Charge transfer with four strictly correlated electrons on 8 sites of a triangular lattice

A finite lattice model has four electrons, at most one per site. Along two unit vectors at 60°, the sites are A (1,0), B (2,0), C (3,0), D (1,1), E (2,1), F (0,2), G (1,2), H (2,2):

  A B C
   D E
  F G H

The gate-screened pair energy 120(1/r − 1/√(r² + 4)) is rounded to w = 66, 24, 18, 9 at squared distances r² = 1, 3, 4, 7. For 0 ≤ x ≤ 0.8 the mean occupations are ρ = A 0.8 − x, B x, C 0.7, D 0.3, E 1 − x, F 0.2 + x, G 1 − x, H x. A plan is a mixture of configurations (lists of occupied sites) with these means, and V(x) is the least mean repulsion of any plan.

The pair energies are
   B  C  D  E  F  G  H
A 66 18 66 24 24 18  9
B    66 66 66 18 24 18
C       24 66  9 18 24
D          66 66 66 24
E             24 66 66
F                66 18
G                   66

Lower bounds. For a potential u on the sites, let c be the least of repulsion minus summed u over the 70 configurations. Averaging over a plan gives V(x) ≥ c + Σ u_i ρ_i(x), a line of slope u_B + u_F + u_H − u_A − u_E − u_G. Each u below is optimal at the stated x, and a configuration that attains c is in brackets.
1. At x = 0, u = (0, 42, 0, 96, 96, 12, 63, 6) has c = 210 − 159 = 51 (ACDG) and Σuρ = 190.2 − 99x, so V ≥ 241.2 − 99x.
2. At x = 0.8, u = (0, 51, 6, 63, 63, 3, 54, 6) has c = 210 − 123 = 87 (ACDG) and Σuρ = 140.7 − 57x, so V ≥ 227.7 − 57x.
3. Lines 1 and 2 cross at x ≈ 0.32, where u = (0, 48, 3, 66, 66, 9, 57, 3) has c = 210 − 126 = 84 (ACDG) and Σuρ = 146.7 − 63x, so V ≥ 230.7 − 63x.
4. Lines 1 and 3 cross at x ≈ 0.29, where u = (0, 45, 0, 96, 96, 9, 60, 6) has c = 210 − 156 = 54 (ACDG) and Σuρ = 186.6 − 96x, so V ≥ 240.6 − 96x.

Upper bounds. At both ends, and wherever the highest line changes, a plan attains it:
x = 0: 0.5 ACEG + 0.2 AEFG + 0.2 CDEG + 0.1 ADEG costs 0.5·210 + 0.2·222 + 0.2·306 + 0.1·306 = 241.2.
Lines 1 and 4, x = 0.6/3 = 0.2: 0.5 ACEG + 0.2 BEFG + 0.2 CDFH + 0.1 ADEG costs 0.5·210 + 0.2·264 + 0.2·165 + 0.1·306 = 221.4.
Lines 4 and 3, x = 9.9/33 = 0.3: 0.4 ACEG + 0.2 BEFG + 0.2 CDFH + 0.1 ACDG + 0.1 BEFH costs 0.4·210 + 0.2·264 + 0.2·165 + 0.1·210 + 0.1·210 = 211.8.
Lines 3 and 2, x = 3/6 = 0.5: 0.3 BEFH + 0.2 ACEG + 0.2 BCFG + 0.2 CDFH + 0.1 ACDG costs 0.3·210 + 0.2·210 + 0.2·201 + 0.2·165 + 0.1·210 = 199.2.
x = 0.8: 0.3 BCFH + 0.2 BCFG + 0.2 BEFH + 0.2 CDFH + 0.1 BDFH costs 0.3·153 + 0.2·201 + 0.2·210 + 0.2·165 + 0.1·210 = 182.1.
Mixing neighbouring plans attains it in between, so V is exact throughout. Its greatest sag below its end-to-end chord is 7.24, and relative to that the largest gap was 15% with 2 lines and 3.8% with 3.

At a kink two potentials are optimal, so their difference stops a combination of counts n from fluctuating:
x | slope | in every optimal plan
0.2 | −99 → −96 | n(B) − n(FG) = −1
0.3 | −96 → −63 | 11n(BC) + 10n(AF) + 9n(GH) = 30, and also n(BC) = 1
0.5 | −63 → −57 | 2n(BCH) + n(A) − n(F) = 3, and also n(ABCH) = 2
For any bias b between −96 and −63, V(x) − bx is least at x = 0.3.